Five electrons in a two-dimensional parabolic dot

N = 5 electrons have H = Σ½(pᵢ² + rᵢ²) + ΣV(rᵢⱼ) on ℝ², in oscillator units, with V = 0.25/r for each of ten pair distances r. The ratio of the oscillator length to the effective Bohr radius is thus 0.25. E is the ground-state energy.

Bounds are rounded outwards (lower ones down, upper ones up), and the constants in the tangent bound in the safe direction. Gaps come from the printed numbers.

Filling shells gives 2 × 1 + 3 × 2 = 8 for V = 0, of which 7 is internal. Keeping fractions x of the internal kinetic energy and y of the trap leaves 7√(xy).

Tangent: convexity in r² gives 1/r ≥ 3/(2 × 1.95) − r²/(2 × 1.95³). Over 10 pairs that uses 5 × 0.25/1.95³ ≤ 0.16859 of the trap, so E ≥ 1 + 7√0.83141 + 3.75/1.95, at least 9.30.

Pairs: give them 0.2 of the kinetic energy and 0.36 of the trap, as 0.4p²/5 + 0.36r²/10 + 0.25/r each. Its levels are certified to be at least 0.3376 if even and 0.3754 if odd, and the Young diagram [2²,1] allows the most even pairs, (10 − 2)/2 = 4. So E ≥ 1 + 7√(0.8 × 0.64) + 4 × 0.3376 + 6 × 0.3754 ≥ 9.61. Giving them everything, as Hall and Post do, yields 9.38.

Onsager: centre a countercharge 5 on the centre of mass, ρ = 0, with surface density ∝ √(2.9² − ρ²). In the plane its potential is at least 3.75π(1 − ρ²/16.82)/2.9, and its self-energy is 7.5π/2.9. Spreading each electron on a sphere of radius 2.9/√15 costs at most √15/2.9. As field energy is positive, ΣV + 0.12076 × ½Σρᵢ² ≥ 0.25 × (12.187 − 6.678) up to rounding, so E ≥ 1 + 7√0.87924 + 1.377, at least 8.94.

From above, average the C(4, 3) determinants of least quanta at internal frequency Ω. By relative quanta q, with 1/r in units of √(πΩ/2):
q | pairs | ⟨1/r⟩ | product
0 | 13/4 | 1 | 3.250
1 | 6 | 1/2 | 3.000
2 | 3/4 | 1/2 | 0.375
The sum is 6.625, so the energy is 1 + 3.5(Ω + 1/Ω) + 2.076√Ω, and Ω = 0.87 gives E ≤ 10.01.

Relative to the shift 10.01 − 8, the gaps are 35% for the tangent, 20% for pairs and 53% for Onsager, so 9.61 ≤ E ≤ 10.01.

For other N:
N | free | tangent point | tangent bound | radius | Onsager | Ω | upper
2 | 2 | 1.5 | 2.17 | 3.1 | 2.04 | 0.86 | 2.31
4 | 6 | 1.9 | 6.80 | 2.9 | 6.50 | 0.89 | 7.26
6 | 10 | 2 | 11.92 | 2.85 | 11.51 | 0.86 | 12.94
10 | 22 | 2.3 | 27.05 | 3.1 | 26.79 | 0.84 | 29.66